Deep tunnelling of CD₃ in methyl cyanoformate

The CD₃ group of methyl cyanoformate (SMILES COC(=O)C#N), with the dihedral O–C–O–C near 0°, turns about its C–O bond. In cm⁻¹, on 2π-periodic functions,

H = −2.91 d²/dφ² + V, V = 412(1 − cos 3φ)/2 + 14(1 − cos 6φ)/2.

V was fitted to MP2/def2-TZVP energies along a relaxed scan, and F = 2.91 comes from the reduced moment of inertia; the rounded numbers define H.

The ground state, of energy E₀, has period 2π/3. The lowest level whose state gains a phase exp(2πi/3) over that angle lies higher by δ. Bound δ without subtracting two energies. All claims are about this model, not about experiment.

Bounds on E₀, δ and the integrals M and R are rounded outwards (lower ones down, upper ones up), but the tabulated q± and ψ± to the nearest. Ratios, percentages and bounds on δ come from the printed numbers.

Put θ = 3φ, let ψ be the ground state, and write M = ∫ψ² dθ and R = ∫ψ⁻² dθ over one period. Write the other state as fψ, with f(θ + 2π) = exp(2πi/3)f(θ). Then δ = min 26.19∫ψ²|f′|²/∫ψ²|f|². Over any period f changes by √3|f|, so by Cauchy–Schwarz 3|f|² ≤ R∫ψ²|f′|², and δ ≥ 78.57/(MR). Since 4·14 < 412, V rises all the way from θ = 0 to π, and ψ falls. Now try f = 1 + (exp(2πi/3) − 1)t, with t(θ) = R⁻¹∫₀^θ ψ⁻². It has |f|² = 1 − 3t(1 − t), and ψ²t ≤ θ/R up to π, so ∫ψ²|f|² ≥ M − 3π²/R and δ ≤ 78.57/(MR − 3π²).

A rough E₀ is enough. With c = cos θ, exp(1.97c) has local energy 118.3592 − 154.4057c + 87.64077c² ≥ 50.3, which is Barta's lower bound. The state cos^8(θ/2) has ⟨c⟩ = 8/9 and energy 26.19·8²/60 + 412/18 + 14·17/(9·10) ≈ 27.94 + 22.89 + 2.64. So 50.3 ≤ E₀ ≤ 53.5.

Start at the barrier top with ψ = 1, ψ′ = 0, and follow ψ″ = qψ, q = (V − E₀)/26.19, into the well. By Sturm's comparison a larger q makes ψ larger. On 6 steps of 30°, use q₊ = (max V − 50.3)/26.19 or q₋ = (min V − 53.5)/26.19, with values of ψ± at each step's end:

θ | V | q₋ | q₊ | ψ₋ | ψ₊
180° to 150° | 412.0 to 387.9 | 12.77 | 13.81 | 3.32 | 3.57
150° to 120° | 387.9 to 319.5 | 10.16 | 12.89 | 18.2 | 23.3
120° to 90° | 319.5 to 220.0 | 6.357 | 10.28 | 76.7 | 132
90° to 60° | 220.0 to 113.5 | 2.291 | 6.480 | 216 | 563
60° to 30° | 113.5 to 31.1 | −0.8553 | 2.413 | 374 | 1610
30° to 0° | 31.1 to 0.0 | −2.043 | −0.7332 | held | 2850

The first entries are cosh(3.573π/6) and cosh(3.716π/6). ψ₋ is held constant from the step on which it would turn down, since the true ψ keeps rising. Integrating exactly, M ≤ 2∫ψ₊² ≤ 6840000 and R ≤ 2∫ψ₋⁻² ≤ 0.562, which already proves δ ≥ 2.04×10⁻⁵ cm⁻¹. The table refines the steps, and its starred rows use 53.099 ≤ E₀ ≤ 53.1, from 11 plane waves and a Schur complement.

steps | M | R | δ | upper/lower | time
6 | [268000, 6840000] | [0.538, 0.562] | [2.04×10⁻⁵, 0.000546] | 27 | 2 ms
20 | [917000, 2620000] | [0.5396, 0.5454] | [5.49×10⁻⁵, 0.000159] | 2.9 | 2 ms
100 | [1330000, 1830000] | [0.5404, 0.5435] | [7.89×10⁻⁵, 0.000110] | 1.39 | 7 ms
500 | [1440000, 1700000] | [0.5406, 0.5432] | [8.50×10⁻⁵, 0.000101] | 1.19 | 40 ms
2500 | [1460000, 1680000] | [0.5406, 0.5432] | [8.60×10⁻⁵, 9.96×10⁻⁵] | 1.16 | 200 ms
2500* | [1486000, 1498000] | [0.542807, 0.542833] | [9.662×10⁻⁵, 9.742×10⁻⁵] | 1.0083 | 200 ms
20000* | [1491600, 1493100] | [0.5428179, 0.5428217] | [9.694×10⁻⁵, 9.705×10⁻⁵] | 1.0011 | 1.4 s

At 2500 steps the rough E₀ accounts for 94% of ln(upper/lower). In the end E₀ is known to 0.001 cm⁻¹ and δ to 1.1×10⁻⁷, or 0.11% of itself; subtraction would need both levels to 9 digits (uncertified, it gives 9.6991×10⁻⁵). Half a tunnelling period of the CD₃ group in methyl cyanoformate is about 1.7×10⁻⁷ s. Mathieu's deep-well formula 157.14·√(2/π)·s^(3/4)·exp(−4√s), with s = 412/26.19 ≈ 15.7312 and the term 14(1 − cos 6φ)/2 ignored, gives 0.000128, or 1.32 times the lower bound.

Gaps and ratios use the printed bounds unless stated. Intermediate decimals and uncertified values are each rounded from full precision. The final bounds are the row with 20000 steps, and the worked staircase is the first row.